Sturmian bounds for H₆⁵⁺ as a piece of the body-centred cubic lattice

Nuclei 1–6, each of charge 1, are fixed at (0,0,1), (0,2,1), (1,1,0), (1,1,2), (2,0,1) and (2,2,1), in units of 3/√3. An electron in ℝ³, at distances r₁, …, r₆ from them, has H = −½Δ − 1/r₁ − … − 1/r₆ in atomic units. We enclose its ground energy E.

Bounds are rounded outwards (lower ones down, upper ones up), and the ratios Mv/v up for E's lower bound and down for its upper one. Gaps and percentages of −E come from the printed bounds.

The point group D₄h makes the sites within {1,2,5,6} and {3,4} equivalent. The table gives the distances Rᵢⱼ, the potential of the other charges Zⱼ, and ⟨H⟩ (rounded up) in each nucleus's own 1s orbital. Distances, overlaps and matrices are shown rounded, but used unrounded.
site | to 1 | to 2 | to 3 | to 4 | to 5 | to 6 | Σ Zⱼ/Rᵢⱼ | 1s energy
1 | 0 | 3.46 | 3 | 3 | 3.46 | 4.90 | 1.45 | −1.93
3 | 3 | 3 | 0 | 3.46 | 3 | 3 | 1.62 | −2.10
Site 3 gives E ≤ −2.10, and merging all 6 units of charge gives E ≥ −18.

In the inner product of −½Δ + k²/2, k/rᵢ = Σₙ Pᵢₙ/n, where Pᵢₙ projects on the n² Sturmians of shell n about site i (hydrogen orbitals, all with exponent k). So H ≥ −k²/2 exactly when K = Σ ZᵢPᵢₙ/n is at most k (Birman–Schwinger). Past shell N, replacing 1/n by 1/(N+1) raises K and gives a lower bound on E, while replacing it by 0 gives an upper bound. As Σₙ Pᵢₙ = 1, either leaves a finite matrix.

For N = 1, K ≤ 3 + ½Σ ZᵢPᵢ₁, and that sum's nonzero eigenvalues are those of Mᵢⱼ = S(Rᵢⱼ)Zⱼ, with the overlap S(R) = (1+kR)e^(−kR). For a positive v, the top one lies between the least and greatest (Mv)ᵢ/vᵢ (Collatz–Wielandt). At k = 3.55, S(3) = 0.00028 and the rest are under 0.0005. With v = 1 the greatest ratio is 1.002. So K ≤ 3 + 1.002/2 ≤ 3.55, and E ≥ −6.30125.
For the upper bound, K ≥ Σ ZᵢPᵢ₁. At k = 1.32, S(3) = 0.095, S(3.46) = 0.058 and S(4.90) = 0.012. Here are M, with its columns summed over equivalent sites, and a v:
M | 1,2,5,6 | 3,4 | v | Mv/v
1 | 1.127 | 0.189 | 3 | 1.378
3 | 0.378 | 1.058 | 4 | 1.341
So K reaches 1.341 ≥ 1.32, and E ≤ −0.8712.

For N = 2, K ≤ 2 + Σ Zᵢ(2Pᵢ₁/3 + Pᵢ₂/6). The ground state is positive, hence symmetric, which leaves 6 functions: the 1s, the 2s and the 2p that points away from the centroid, each summed over equivalent sites and divided by the root of their number. With w = kR, overlaps along a bond are e^(−w) times −2w²/3 (1s, 2s), 1+w−2w²/3+w³/3 (2s, 2s), 2w(1+w)/3 (1s, facing 2p), w(1+w−w²)/3 (2s, facing 2p), 1+w−w³/3 (parallel 2pσ) and 1+w+w²/3 (2pπ). At k = 2.7, let G be the Gram matrix, and d be 2.7 − 2 divided by 2Zᵢ/3 or Zᵢ/6. Then G ≤ diag(d) proves K ≤ k.
G | 1s on 1,2,5,6 | 2s on 1,2,5,6 | 2p on 1,2,5,6 | 1s on 3,4 | 2s on 3,4 | 2p on 3,4 | d
1s on 1,2,5,6 | 1.002 | −0.010 | −0.008 | 0.008 | −0.038 | −0.024 | 1.05
2s on 1,2,5,6 | −0.010 | 1.040 | 0.031 | −0.038 | 0.122 | 0.076 | 4.2
2p on 1,2,5,6 | −0.008 | 0.031 | 1.028 | −0.034 | 0.107 | 0.081 | 4.2
1s on 3,4 | 0.008 | −0.038 | −0.034 | 1.001 | −0.005 | −0.006 | 1.05
2s on 3,4 | −0.038 | 0.122 | 0.107 | −0.005 | 1.019 | 0.021 | 4.2
2p on 3,4 | −0.024 | 0.076 | 0.081 | −0.006 | 0.021 | 1.023 | 4.2
diag(d) − G has the positive pivots 0.0482, 3.16, 3.17, 0.0469, 3.14 and 3.16, so E ≥ −3.645.

More shells, with k tuned, give these bounds in interval arithmetic. Only functions invariant under D₄h are needed, as the ground state is positive.
N | functions | tail 6/(N+1) | lower | upper | gap/(−E) | time
1 | 2 | 3 | −6.13 | −0.90 | 221% | 20 ms
2 | 6 | 2 | −3.58 | −1.33 | 95% | 20 ms
3 | 13 | 3/2 | −2.67 | −1.82 | 36% | 10 ms
4 | 23 | 6/5 | −2.45 | −2.17 | 12% | 10 ms
6 | 58 | 6/7 | −2.385 | −2.342 | 1.8% | 20 ms
8 | 116 | 2/3 | −2.374 | −2.355 | 0.80% | 30 ms
12 | 327 | 6/13 | −2.3692 | −2.3640 | 0.22% | 0.2 s
16 | 704 | 6/17 | −2.3681 | −2.3655 | 0.11% | 0.5 s
20 | 1295 | 2/7 | −2.3676 | −2.3662 | 0.059% | 2.5 s
From N = 12 to 20 the gap falls like N^−2.6. The upper bound passes site 3's −2.10 by N = 4. An uncertified Ritz calculation in 294 Gaussians gives −2.3671.

A cut only misprices the weight beyond it. Here, uncertified, are the N = 20 trial state's weights ⟨Pᵢₙ⟩ in percent, the Gaussians' ⟨1/rᵢ⟩ = −∂E/∂Zᵢ, and the same derivative of the N = 2 lower bound.
site | n=1 | 2 | 3 | 4 | 5 | 6 | n>6 | ⟨1/rᵢ⟩ | at N=2
1 | 5.2 | 11.6 | 25.1 | 32.4 | 17.9 | 3.0 | 4.8 | 0.409 | 1.10
3 | 16.9 | 22.4 | 27.3 | 21.5 | 7.0 | 1.2 | 3.7 | 0.569 | 1.29
So ⟨−½Δ⟩ ≈ −2.367 + 4×0.409 + 2×0.569 ≈ 0.41. Cutting only some sites from 16 shells to 2 drops the lower bound from −2.369 to −3.055 for {1,2,5,6} (29% of −E) and −2.494 for {3,4} (5.3%).

Multiplying every length by t, at N = 16, with the nuclear repulsion U ≥ 4.518/t:
t | E | gap/(−E) | E + U at least
0.25 | [−6.7771, −6.7760] | 0.016% | 11.2
0.5 | [−4.1300, −4.1286] | 0.034% | 4.90
0.75 | [−2.9981, −2.9963] | 0.060% | 3.02
1 | [−2.3681, −2.3655] | 0.11% | 2.14
1.25 | [−1.9680, −1.9643] | 0.19% | 1.64
1.5 | [−1.6939, −1.6885] | 0.32% | 1.31
2 | [−1.356, −1.342] | 1.0% | 0.903
E rises with t (Lieb–Simon), so each row's lower bound holds out to the next, starting from −18 at t = 0. That keeps E + U above hydrogen's −0.5 for all t ≤ 2.